Sums of squares for the gap of a 5-state chain with a matrix-product ground state

On an infinite chain with the states |0⟩, |1⟩, |2⟩, |3⟩, |4⟩, Ω has amplitudes ⋯A(s₁)A(s₂)⋯, where
A(0) = [[0,1,0], [0,0,1], [1,0,0]]
A(1) = [[0,0,0], [0,0,1], [−1,0,0]]
A(2) = [[0,0,1], [−1,0,0], [0,0,0]]
A(3) = [[1,0,0], [0,−1,0], [0,0,1]]
A(4) = [[0,0,1], [0,0,0], [0,1,0]]
In H = Σhᵢ, each h = P₁ + 3P₂ + P₃ acts on 2 adjacent sites. The P's project on the spans of these orthogonal vectors (squared norms in brackets):
P₁: φ₁ = |01⟩ − |23⟩ (2); φ₂ = |00⟩ + |11⟩ − |34⟩ (3); φ₃ = |00⟩ − |11⟩ − 2|32⟩ + |43⟩ (7); φ₄ = |01⟩ − 4|10⟩ − 4|11⟩ + |23⟩ + 2|32⟩ − 4|34⟩ (54); φ₅ = 9|00⟩ + 35|01⟩ + 49|10⟩ − 23|11⟩ + 35|23⟩ − 11|32⟩ − 14|34⟩ − 54|43⟩ (8694)
P₂: φ₆ = |02⟩ − |41⟩ (2); φ₇ = |04⟩ + |20⟩ − |40⟩ (3); φ₈ = |04⟩ + |12⟩ − |33⟩ + |40⟩ (4); φ₉ = 2|12⟩ − 2|14⟩ − |20⟩ − |21⟩ + |33⟩ − |40⟩ (12); φ₁₀ = 2|02⟩ − |04⟩ + |12⟩ + 2|14⟩ + |20⟩ − 3|21⟩ + 2|41⟩ (24); φ₁₁ = 2|02⟩ − 3|04⟩ + 7|12⟩ + 2|14⟩ + 5|20⟩ + 9|21⟩ + 6|33⟩ + 2|40⟩ + 2|41⟩ (216)
P₃: φ₁₂ = |03⟩ + |24⟩ + |42⟩ (3); φ₁₃ = |13⟩ + |30⟩ − |44⟩ (3); φ₁₄ = |03⟩ + |13⟩ + |22⟩ + |31⟩ − |42⟩ + |44⟩ (6); φ₁₅ = 2|22⟩ − 2|24⟩ + |30⟩ − |31⟩ + 2|42⟩ + |44⟩ (15); φ₁₆ = |03⟩ − |13⟩ − 3|22⟩ − 2|24⟩ + 2|30⟩ + 3|31⟩ + |42⟩ + |44⟩ (30)
Bound the bulk gap Δ.

All bounds are rounded outwards (lower ones down, upper ones up). The percentage width comes from the printed bounds.

The entries of A(s₁)A(s₂) give the 2-site states that occur in Ω:
(1,1): −|02⟩ + |20⟩ − |21⟩ + |33⟩ + |40⟩ − |41⟩
(1,2): −|03⟩ + |24⟩ + |30⟩ + |44⟩
(1,3): |00⟩ + |01⟩ + |23⟩ + |32⟩ + |34⟩ + |43⟩
(2,1): |00⟩ − |01⟩ + |10⟩ − |11⟩ − |23⟩ + |32⟩
(2,2): |04⟩ + |14⟩ − |20⟩ + |33⟩
(2,3): |03⟩ + |13⟩ − |22⟩ − |24⟩ − |30⟩ − |31⟩
(3,1): |03⟩ − |13⟩ + |30⟩ − |31⟩ − |42⟩
(3,2): |00⟩ − |10⟩ + |34⟩ − |43⟩
(3,3): |02⟩ + |04⟩ − |12⟩ − |14⟩ + |33⟩ + |40⟩ + |41⟩
They span 9 of 25 dimensions. Products of length 2 span all 3×3 matrices and 3 sites have exactly 9 zero-energy states. So on any longer stretch those differ only by their end indices, and Ω is the infinite chain's only one.

The transfer map E(X) = ΣA(s)XA(s)ᵀ is [[1,1,2], [1,1,2], [2,1,1]] on X₁₁,X₂₂,X₃₃ and [[−1,1,−1], [0,−1,0], [1,1,1]] on X₁₂,X₂₃,X₃₁ (likewise transposed). From (x + 1)³x⁵(x − 4) = 0 its top eigenvalue is λ = 4, with left eigenvector L = diag(7, 5, 8) and right R = diag(1, 1, 1). The next in modulus is −1, so the correlation length is 0.721.

Upper bound. Superpose, with phases zˣ = e^(ikx), the states in which site x has B in place of A, where B(0) = 3e₁₃, B(1) = e₁₃ − e₂₁, B(2) = −e₁₁, B(3) = −2e₁₂ − 2e₂₃, B(4) = 2e₃₃ in matrix units eᵢⱼ. A term of H feels only the copies with B under it, and each φ contributes:
φ | N = ⟨φ|BA + zAB⟩ | weight × tr(N†LNR)/‖φ‖²
φ₁ | (−2−z)e₁₁ − 2ze₂₂ + ze₃₃ | 63/2 + 14 cos k
φ₂ | 2e₁₁ + 2e₂₂ | 16
φ₃ | 2ze₁₁ + (2+2z)e₃₃ | 92/7 + (64/7) cos k
φ₄ | −3ze₁₁ + (12+2z)e₂₂ + 9ze₃₃ | 1451/54 + (40/9) cos k
φ₅ | (−63−24z)e₁₁ + (−21+70z)e₂₂ + (−108+18z)e₃₃ | 17.76 − (4106/1449) cos k
φ₆ | 2e₃₁ | 48
φ₇ | 2e₁₂ − ze₂₃ − 2e₃₁ | 65
φ₈ | (1+2z)e₁₂ + e₂₃ + (2+z)e₃₁ | 60 + 45 cos k
φ₉ | (1−2z)e₁₂ + (−2+2z)e₂₃ + (−2+2z)e₃₁ | 139/4 − 33 cos k
φ₁₀ | −2e₁₂ + (−3+2z)e₂₃ + (−4−3z)e₃₁ | 293/8 + (33/2) cos k
φ₁₁ | −12ze₁₂ + (−21−14z)e₂₃ + 3ze₃₁ | 4265/72 + (245/6) cos k
φ₁₂ | 2e₁₃ − 2ze₃₂ | 20
φ₁₃ | (−1+z)e₁₃ − 3e₂₁ + (−2+2z)e₃₂ | 41 − 26 cos k
φ₁₄ | (1+z)e₁₃ + (1+2z)e₂₁ + 2e₃₂ | 71/6 + (17/3) cos k
φ₁₅ | (−4+z)e₂₁ + 2e₃₂ | 39/5 − (8/3) cos k
φ₁₆ | (−3+5z)e₁₃ + 3e₂₁ + (2−4z)e₃₂ | 443/30 − (169/15) cos k
The sum 504.3 + (20638/345) cos k, over λ²tr(LR) = 320, is the energy per site: 1.389 at k = π. Copies 0,1,2,3 sites apart overlap by 81/40, −169/320, 91/1280, −77/5120, and the Fourier sum of all overlaps is the squared norm per site, 3133/960. So Δ ≤ 0.426. The single mode Σₓe^(ikx)(Oₓ − ⟨O⟩)Ω with O = |0⟩⟨2| and k = π gives 1.30. Optimizing B on 1, 2, 3 sites (36, 180, 900 parameters, 7 s) gives Δ ≤ 0.395, 0.320, 0.308 at k = π.

Lower bounds. Let εₘ be the least nonzero level of m consecutive terms with open ends. Terms more than 1 apart commute, so their products are ≥ 0, and ‖h‖ ≤ 3. Squaring the block and adding its translates, as Knabe did, then gives Δ ≥ (mεₘ − 3)/(m − 1), which no length below makes positive. More flexibly, a semidefinite program makes Σᵢⱼhᵢhⱼ/(m − |i − j|) − γΣhᵢ/m + Y⊗1 − 1⊗Y ≥ 0 on the block, where Y acts on the excited states of m − 1 terms, within each class of strings that they connect. Over all translates Y cancels and only distant products are missing, so H² ≥ γH and Δ ≥ γ.
m | largest matrix | εₘ ≥ | unknowns in Y | γ | seconds
2 | 42 | 0.1973 | 51 | fails (≈ −1.0) | 0.06
3 | 209 | 0.2457 | 2301 | 0.192 | 6

What mattered at m = 3. Each version of that inequality is limited by a worst block state (uncertified), whose products at distance 0, 1, … add up to about the best γ, in units of its energy. With Y = 0 it has 36, 55, 9% of its energy on successive terms, whereas Y forces equal shares.
version | % of its energy in the leading parts of h | products by distance | γ
Y = 0 | P₂: 56, P₃: 24, P₁: 20 | 2.111, −2.771, 0.197 | none
no products beyond distance 1 | P₂: 48, P₃: 27, P₁: 25 | 1.963, −2.277 | none
full | P₂: 37, P₃: 35, P₁: 28 | 1.741, −1.720, 0.172 | 0.192
The best trial state puts 25, 42, 33% of its energy in P₁, P₂, P₃.

So 0.192 ≤ Δ ≤ 0.308, a width of 38% of the upper bound. A ring of 6 sites has gap 0.305 (uncertified).